Extinction rate of a population with dormancy

Each site of an infinite chain is empty (0) or holds a particle (active, A, or dormant, D). Strings of adjacent sites change as follows:
A → 0 at rate 1
A → D at rate 0.5
D → A at rate 0.5
A0 → AA and 0A → AA at rate 0.5 each
AA → AD and AA → DA at rate 0.25 each
Bound the gap α above the empty state: the supremum of the rates at which the mean particle number decays exponentially from every finite start.

Bounds are rounded outwards (lower ones down, upper ones up). The percentage width comes from the printed bounds.

Let [w] count the occurrences of a pattern w, with * for any site, and let a prime denote the expected rate of change. Empty sites can be eliminated, as in [A0] = [A] − [AA] − [AD]. Then
[A]′ = −0.5[A] + 0.5[D] − 1.5[AA] − 0.5[AD] − 0.5[DA]
[D]′ = 0.5[A] − 0.5[D] + 0.5[AA]
[AA]′ = [A] − 4.5[AA] + [A*A] − 1.5[AAA] − [ADA]
[AD]′ = 0.75[AA] − 2[AD] + 0.5[DD] + 0.5[A*D] + 0.25[AAA] − 0.75[AAD] − 0.5[ADD]
[DA]′ = 0.75[AA] − 2[DA] + 0.5[DD] + 0.25[AAA] + 0.5[D*A] − 0.75[DAA] − 0.5[DDA]
[DD]′ = 0.5[AD] + 0.5[DA] − [DD] + 0.25[AAD] + 0.25[DAA]

Lower bounds. These equations need not close. It is enough to find a combination F, at least a multiple of the particle number, with F′ ≤ −γF in every finite configuration; then α ≥ γ.
- F = [A] + [D] has F′ = −[AA] − 0.5[AD] − 0.5[DA]. On the configurations A, D, AA, AD, DA, DD, −F′/F is 0, 0, 0.50, 0.25, 0.25, 0. In general −F′ = [AA] + 0.5[AD] + 0.5[DA] ≥ 0, which does not show decay.
- F = 73[A] + 100[D] − 23[AA] − 28[AD] − 28[DA] − 33[DD] = 50[A] + 67[D] + 23[0A] + 28[0D] + 5[D0] has F′ = −9.5[A] − 13.5[D] + 2[AA] + 3[AD] + 3[DA] + 5[DD] − 23[A*A] − 14[A*D] + 20.5[AAA] + 12.75[AAD] + 23[ADA] + 14[ADD] − 14[D*A] + 12.75[DAA] + 14[DDA]. On the configurations A, D, AA, AD, DA, DD, −F′/F is 0.13, 0.14, 0.14, 0.14, 0.14, 0.13. In general −F′ − 0.12F = 0.74[A] + 0.46[D] + 1.04[0D] + 0.76[AA] + 1.4[AD] + 0.36[DA] + 23[A0A] + 14[A0D] + 2.5[AAA] + 1.25[AAD] + 14[D0A] + 1.25[DAA] ≥ 0, so α ≥ 0.12.

Upper bounds. Ending the process once its particles span more than 2 sites only speeds the decay. The shapes A, D, AA, AD, DA, DD then have the generator G = [[−2.5,0.5,1,0,0,0], [0.5,−0.5,0,0,0,0], [2,0,−4.5,0.75,0.75,0], [0,1,0.5,−2.5,0,0.5], [0,1,0.5,0,−2.5,0.5], [0,0,0,0.5,0.5,−1]]. The vector f = (20, 45, 22, 36, 36, 50) has −Gf = (5.5, 12.5, 5, 9, 9, 14) ≤ 0.280f, so α ≤ 0.280. Widths 1, 2, 3, 5, 7 with f optimized give 0.382, 0.275, 0.210, 0.161, 0.1480 (the last in 2 s).

An F with F′ ≥ −γF likewise gives α ≤ γ. Linear programs over the patterns up to each length, verified in integers, give:
length | α ≥ | α ≤ | seconds
1 | none | 0.293 | 0.2
2 | 0.135 | 0.192 | 0.2
3 | 0.1415 | 0.164 | 0.2
4 | 0.1425 | 0.153 | 0.7
5 | 0.1427 | 0.1479 | 7

So 0.1427 ≤ α ≤ 0.1479, a width of 3.5% of the upper bound. Of the lengths tried, 2 is the first to prove exponential extinction.